Two-sided bounds for a Dirac particle in the cut-off Coulomb potential

In the continuum in three dimensions (ħ = c = 1, unit mass), the radial Dirac equations are G′ + κG/r = (1 + E − V)F and F′ − κF/r = (1 − E + V)G, with V = −0.8/(r + 1). Bound the lowest level above −1 for κ = −1 (1s1/2), κ = −2 (2p3/2) and κ = 1 (2p1/2). Errors are relative to the binding energy 1 − E.

Bounds are rounded outwards (lower ones down, upper ones up). Errors come from the printed numbers.

Eliminating F shows that Q = ∫[(G′ + κG/r)²/(1 + E − V) + (1 − E + V)G²] dr vanishes on an eigenfunction. Its denominator is positive for E > −1, as V ≤ 0. Completing the square with any guess y(r) for −F/G gives Q ≥ ∫(1 + y²)(L − E)G² dr, where L = V + (1 − y² + y′ − 2κy/r)/(1 + y²). So E ≥ inf L. Since Q falls as E rises, any G with Q < 0 at a trial energy under 1 puts a level below it (Talman's minimax). Averages are taken in G². From a simple start, and with coefficients from convex optimization, each step adds the term that does best and can be rounded and proved in interval arithmetic, with near ties going to the shorter formula. A few of the others, picked by rank, are compared with it, using unrounded and uncertified optima. The tables give L at a few radii, the lower bound's error, and the time to round and prove it. Errors are measured from the middle of a validated node count's interval.

Take κ = −1 (1s1/2). As V ≥ −0.8/r, E ≥ √(1 − 0.8²) ≥ 0.600 (208%).
1. With y = 0.2, L = V + (0.96 + 0.4/r)/1.04 ≥ 0.847, tightest at r ≈ 2.3.
2. Adding e^(−0.5r) removes 90% of the error. That gain would be 99.7% as large with 1/(1 + r) and 53% with r/(5 + r). With y = 0.224 − 0.152e^(−0.5r), y′ + 2y/r = 0.448/r + 0.076(r − 4)e^(−0.5r)/r and L ≥ 0.8678, tightest at r ≈ 1.3 and 4.6.
3. Adding r/(1 + r) removes 82% of the error. That gain would be 89% as large with r e^(−r) and 19% with r/(4 + r²). With y = 0.041 − 0.041e^(−0.5r) + 0.2058r/(1 + r), y′ + 2y/r = 0.082/r + 0.0205(r − 4)e^(−0.5r)/r + 0.2058(3 + 2r)/(1 + r)² and L ≥ 0.86975, tightest at r ≈ 0.86 and 3.6.
4. Adding r/(2 + r) removes 91% of the error. That gain would be 85% as large with r/(25 + r²) and 35% with e^(−r). With y = 0.004 − 0.004e^(−0.5r) + 0.1886r/(1 + r) + 0.07024r/(2 + r), y′ + 2y/r = 0.008/r + 0.002(r − 4)e^(−0.5r)/r + 0.1886(3 + 2r)/(1 + r)² + 0.14048(3 + r)/(2 + r)² and L ≥ 0.870134, tightest at r ≈ 1.6 and 5.1.
A node count gives 0.8701731 < E < 0.8701732.
step | L(0.6) | L(1.8) | L(3.4) | L(5.7) | L(10) | error | time
1 | 1.064 | 0.851 | 0.854 | 0.871 | 0.889 | 18% | 20 ms
2 | 0.8979 | 0.8687 | 0.8685 | 0.8684 | 0.8755 | 1.8% | 50 ms
3 | 0.86998 | 0.87002 | 0.86976 | 0.87047 | 0.87366 | 0.33% | 0.2 s
4 | 0.870824 | 0.870140 | 0.870155 | 0.870139 | 0.870258 | 0.030% | 0.3 s
G = r e^(−0.39r) has ⟨V⟩ ≈ −0.202013 and ⟨0.39²/(1.8715 − V)⟩ ≈ 0.073502, whose sum is below −0.1285, so E ≤ 0.8715 (1.0%). G = r e^(−0.426√(r² + 1.44)) has ⟨V⟩ ≈ −0.20287943 and ⟨(0.426r/√(1.44 + r²))²/(1.870256 − V)⟩ ≈ 0.07313479, whose sum is below −0.129744, so E ≤ 0.870256 (0.064%). The Schrödinger equation gives about 0.87179, rest mass included, which these bounds exclude even without the node count.

Take κ = −2 (2p3/2). As V ≥ −0.8/r, E ≥ √(1 − (0.8/2)²) ≥ 0.9165 (46%).
1. With y = 0.15, L = V + (0.9775 + 0.6/r)/1.0225 ≥ 0.9395, tightest at r ≈ 6.0.
2. Adding r/(1 + r²) removes 91% of the error. That gain would be 99% as large with r/√(25 + r²). With y = 0.167 − 0.143r/(1 + r²), y′ + 4y/r = 0.668/r − 0.143(5 + 3r²)/(1 + r²)² and L ≥ 0.94259, tightest at r ≈ 7.6.
3. Adding r/(2 + r) removes 90% of the error. That gain would be 96% as large with r/√(100 + r²). With y = 0.1 − 0.0646r/(1 + r²) + 0.071475r/(2 + r), y′ + 4y/r = 0.4/r − 0.0646(5 + 3r²)/(1 + r²)² + 0.14295(5 + 2r)/(2 + r)² and L ≥ 0.942872, tightest at r ≈ 2.9, 8.5 and ∞.
A node count gives 0.94290502 < E < 0.94290503.
step | L(2) | L(4.7) | L(7.7) | L(12) | L(20) | error | time
1 | 0.9827 | 0.9405 | 0.9402 | 0.9434 | 0.9472 | 6.0% | 20 ms
2 | 0.94345 | 0.94305 | 0.94260 | 0.94290 | 0.94359 | 0.55% | 90 ms
3 | 0.943126 | 0.942882 | 0.942873 | 0.942875 | 0.942880 | 0.058% | 0.2 s
G = r² e^(−0.3r) has ⟨V⟩ ≈ −0.1010260 and ⟨0.3²/(1.94303 − V)⟩ ≈ 0.0440507, whose sum is below −0.05697, so E ≤ 0.94303 (0.22%). G = r^2.19 e^(−0.327r) has ⟨V⟩ ≈ −0.100945808 and ⟨(0.19/r − 0.327)²/(1.9429073 − V)⟩ ≈ 0.043853067, whose sum is below −0.0570927, so E ≤ 0.9429073 (0.0040%).

Take κ = 1 (2p1/2).
1. With y = −1.09/r + 0.1, y′ − 2y/r = 3.27/r² − 0.2/r and L ≥ 0.9287, tightest at r ≈ 5.2.
2. Adding r/(1 + r) removes 99% of the error. That gain would be 95% as large with 1/(2 + r). With y = −0.93/r − 0.583 + 0.7559r/(1 + r), y′ − 2y/r = 2.79/r² + 1.166/r − 0.7559(1 + 2r)/(1 + r)² and L ≥ 0.94029, tightest at r ≈ 7.8.
3. Adding r/(2 + r) removes 97% of the error. That gain would be 84% as large with r/(1 + r²). With y = −1.081/r − 0.28 + 0.26282r/(1 + r) + 0.192361r/(2 + r), y′ − 2y/r = 3.243/r² + 0.56/r − 0.26282(1 + 2r)/(1 + r)² − 0.384722(1 + r)/(2 + r)² and L ≥ 0.9404499, tightest at r ≈ 1.8 and 6.7.
A node count gives 0.94045506 < E < 0.94045507.
step | L(2) | L(4.3) | L(7.3) | L(11) | L(20) | error | time
1 | 1.0016 | 0.9304 | 0.9326 | 0.9422 | 0.9560 | 20% | 0.1 s
2 | 0.94054 | 0.94042 | 0.94029 | 0.94037 | 0.94073 | 0.28% | 0.2 s
3 | 0.9404518 | 0.9404540 | 0.9404500 | 0.9404521 | 0.9404546 | 0.0087% | 0.4 s
G = r² e^(−0.32r) has ⟨V⟩ ≈ −0.10668756 and ⟨(3/r − 0.32)²/(1.9405 − V)⟩ ≈ 0.04718715, whose sum is below −0.0595, so E ≤ 0.9405 (0.075%). G = r^2.1 e^(−0.332r) has ⟨V⟩ ≈ −0.105803289 and ⟨(3.1/r − 0.332)²/(1.9404574 − V)⟩ ≈ 0.046260657, whose sum is below −0.0595426, so E ≤ 0.9404574 (0.0039%).

Without the node counts, the best bounds above put E(−2) − E(−1) between 0.07261 and 0.07278, and E(1) − E(−2) between −0.002458 and −0.002414, which fixes the sign of this spin–orbit splitting.